Counting the levels of an ion with a frozen exponential core

In the continuum in three dimensions, H = −½∇² + V(r) in atomic units, with V(r) = −3/r − 2(1/r + 3)e^(−6r). For E = −0.06, −0.1 and −0.24, limit the number N(ℓ) of levels below E with angular momentum ℓ, and the total Σ(2ℓ + 1)N(ℓ).

Limits and their constants are rounded outwards to the digits shown (lower ones down, upper ones up), before being turned into whole counts; bounds on q may have an extra margin. The tables' limits and the percentages come from the printed numbers.

In t = ln r, N(ℓ) counts the levels of −d²/dt² − q below −λ², where λ = ℓ + ½ and q = r²(E − V)/0.5. At E = −0.06, q = 6r − 0.12r² + (4r + 12r²)e^(−6r), which peaks at r ≈ 25 and vanishes at 50.0. As q ≤ 75.01 ≤ 9.5², only ℓ ≤ 8 can count (Hardy). Each nodal interval needs its own share of ∫q₊^p dt, where q₊ = max(q, 0) (Bargmann for p = 1, otherwise Glaser–Martin–Grosse–Thirring):
∫q₊ dt ≈ 151.00, times 1/2, gives N ≤ 75.51/λ
∫q₊² dt ≈ 7502.9, times 3/16, gives N ≤ 1407/λ³
∫q₊⁴ dt ≈ 2.8929×10⁷, times 945/8192, gives N ≤ 3338000/λ⁷
∫√q₊ dt ≈ 27.874, times 2/π, gives N ≤ 17.75, as V is monotonic (Calogero–Cohn)
Solvable wells in t, with y ∝ r^b, give both limits. Morse's c + A(2y − y²) has ⌈(√A − √(λ² − c))/|b| − ½⌉ levels. A negative count means none. Interval arithmetic proves:
(a) Aimed at ℓ = 0, y = r/25 allows q ≥ 75(2y − y²), so N ≥ ⌈8.160 − λ⌉.
(b) Aimed at ℓ = 6, y = r/25 allows q ≤ 0.4 + 75(2y − y²), so N ≤ ⌈8.161 − √(λ² − 0.4)⌉ for λ² > 0.4.
(c) Aimed at ℓ = 0, y = r/29 allows q ≤ 0.22 + 100(2y − y²), so N ≤ ⌈9.500 − √(λ² − 0.22)⌉.
The table has the three integral limits that depend on λ, which are to be rounded down, and the lettered ones, which are to be rounded up. Then come the range that all the limits prove, Calogero and Cohn's included, and the true N from a validated node count.
ℓ | p=1 | p=2 | p=4 | (a) | (b) | (c) | proved | N
0 | 151.1 | 11300 | 428000000 | 7.66 | none | 9.33 | 8–10 | 8
1 | 50.4 | 417 | 196000 | 6.66 | 6.81 | 8.08 | 7 | 7
2 | 30.3 | 90.1 | 5470 | 5.66 | 5.75 | 7.05 | 6 | 6
3 | 21.6 | 32.9 | 519 | 4.66 | 4.72 | 6.04 | 5 | 5
4 | 16.8 | 15.5 | 89.4 | 3.66 | 3.71 | 5.03 | 4 | 4
5 | 13.8 | 8.46 | 21.93 | 2.66 | 2.70 | 4.03 | 3 | 3
6 | 11.7 | 5.13 | 6.81 | 1.66 | 1.70 | 3.02 | 2 | 2
7 | 10.1 | 3.34 | 2.51 | 0.66 | 0.69 | 2.02 | 1 | 1
8 | 8.89 | 2.30 | 1.05 | −0.34 | −0.31 | 1.02 | 0 | 0
The total, 204, is bracketed by 8 + 21 + 30 + 35 + 36 + 33 + 26 + 15 = 204 and 10 + 21 + 30 + 35 + 36 + 33 + 26 + 15 = 206. For ℓ ≤ 8, Bargmann alone allows 1314, and all the integrals 607. Numerically, as λ rises from ½, N drops at λ ≈ 1.246, 2.168, 3.161, 4.160, 5.160, 6.160, 7.160 and 8.160. These have Σλ ≈ 37.375 and Σλ³ ≈ 1397.2, which are 49% and 99% of their Lieb–Thirring limits, 75.51 and 1407.

At E = −0.1, q = 6r − 0.2r² + (4r + 12r²)e^(−6r), which peaks at r ≈ 15 and vanishes at 30.0. As q ≤ 45.01 ≤ 7.5², only ℓ ≤ 6 can count. The integrals are about 91.000, 2702.9, 3749200 and 21.742, so N ≤ 45.51/λ, 506.8/λ³, 432500/λ⁷ and 13.85.
(a) Aimed at ℓ = 0, y = r/15 allows q ≥ 45(2y − y²), so N ≥ ⌈6.208 − λ⌉.
(b) Aimed at ℓ = 4, y = r/15 allows q ≤ 1.01 + 44(2y − y²), so N ≤ ⌈6.134 − √(λ² − 1.01)⌉ for λ² > 1.01.
(c) Aimed at ℓ = 0, y = r/18 allows q ≤ 0.23 + 62(2y − y²), so N ≤ ⌈7.375 − √(λ² − 0.23)⌉.
ℓ | p=1 | p=2 | p=4 | (a) | (b) | (c) | proved | N
0 | 91.1 | 4060 | 55400000 | 5.70 | none | 7.24 | 6–8 | 6
1 | 30.4 | 151 | 25400 | 4.70 | 5.03 | 5.96 | 5–6 | 5
2 | 18.3 | 32.5 | 709 | 3.70 | 3.85 | 4.93 | 4 | 4
3 | 13.1 | 11.9 | 67.3 | 2.70 | 2.79 | 3.91 | 3 | 3
4 | 10.2 | 5.57 | 11.6 | 1.70 | 1.75 | 2.91 | 2 | 2
5 | 8.28 | 3.05 | 2.85 | 0.70 | 0.73 | 1.90 | 1 | 1
6 | 7.01 | 1.85 | 0.89 | −0.30 | −0.28 | 0.90 | 0 | 0
The total, 91, is bracketed by 6 + 15 + 20 + 21 + 18 + 11 = 91 and 8 + 18 + 20 + 21 + 18 + 11 = 96.

At E = −0.24, q = 6r − 0.48r² + (4r + 12r²)e^(−6r), which peaks at r ≈ 6.3 and vanishes at 12.5. As q ≤ 18.76 ≤ 4.5², only ℓ ≤ 3 can count. The integrals are about 38.500, 471.59, 113050 and 14.273, so N ≤ 19.26/λ, 88.43/λ³, 13050/λ⁷ and 9.09.
(a) Aimed at ℓ = 2, y = r/6.3 allows q ≥ −1.28 + 20(2y − y²), so N ≥ ⌈3.972 − √(λ² + 1.28)⌉.
(b) Aimed at ℓ = 0, y = r/5.8 allows q ≥ 17(2y − y²), so N ≥ ⌈3.623 − λ⌉.
(c) Aimed at ℓ = 2, y = r/6.3 allows q ≤ 0.78 + 18(2y − y²), so N ≤ ⌈3.743 − √(λ² − 0.78)⌉ for λ² > 0.78.
(d) Aimed at ℓ = 0, y = r/7.3 allows q ≤ 0.23 + 25(2y − y²), so N ≤ ⌈4.500 − √(λ² − 0.23)⌉.
ℓ | p=1 | p=2 | p=4 | (a) | (b) | (c) | (d) | proved | N
0 | 38.6 | 708 | 1680000 | 2.73 | 3.12 | none | 4.36 | 4–5 | 4
1 | 12.9 | 26.3 | 764 | 2.09 | 2.12 | 2.54 | 3.08 | 3 | 3
2 | 7.71 | 5.66 | 21.4 | 1.22 | 1.12 | 1.41 | 2.05 | 2 | 2
3 | 5.51 | 2.07 | 2.03 | 0.29 | 0.12 | 0.36 | 1.04 | 1 | 1
The total, 30, is bracketed by 4 + 9 + 10 + 7 = 30 and 5 + 9 + 10 + 7 = 31.

Where the rounded working above lands on a short decimal, the bound is taken one unit further out, to allow for the digits not shown.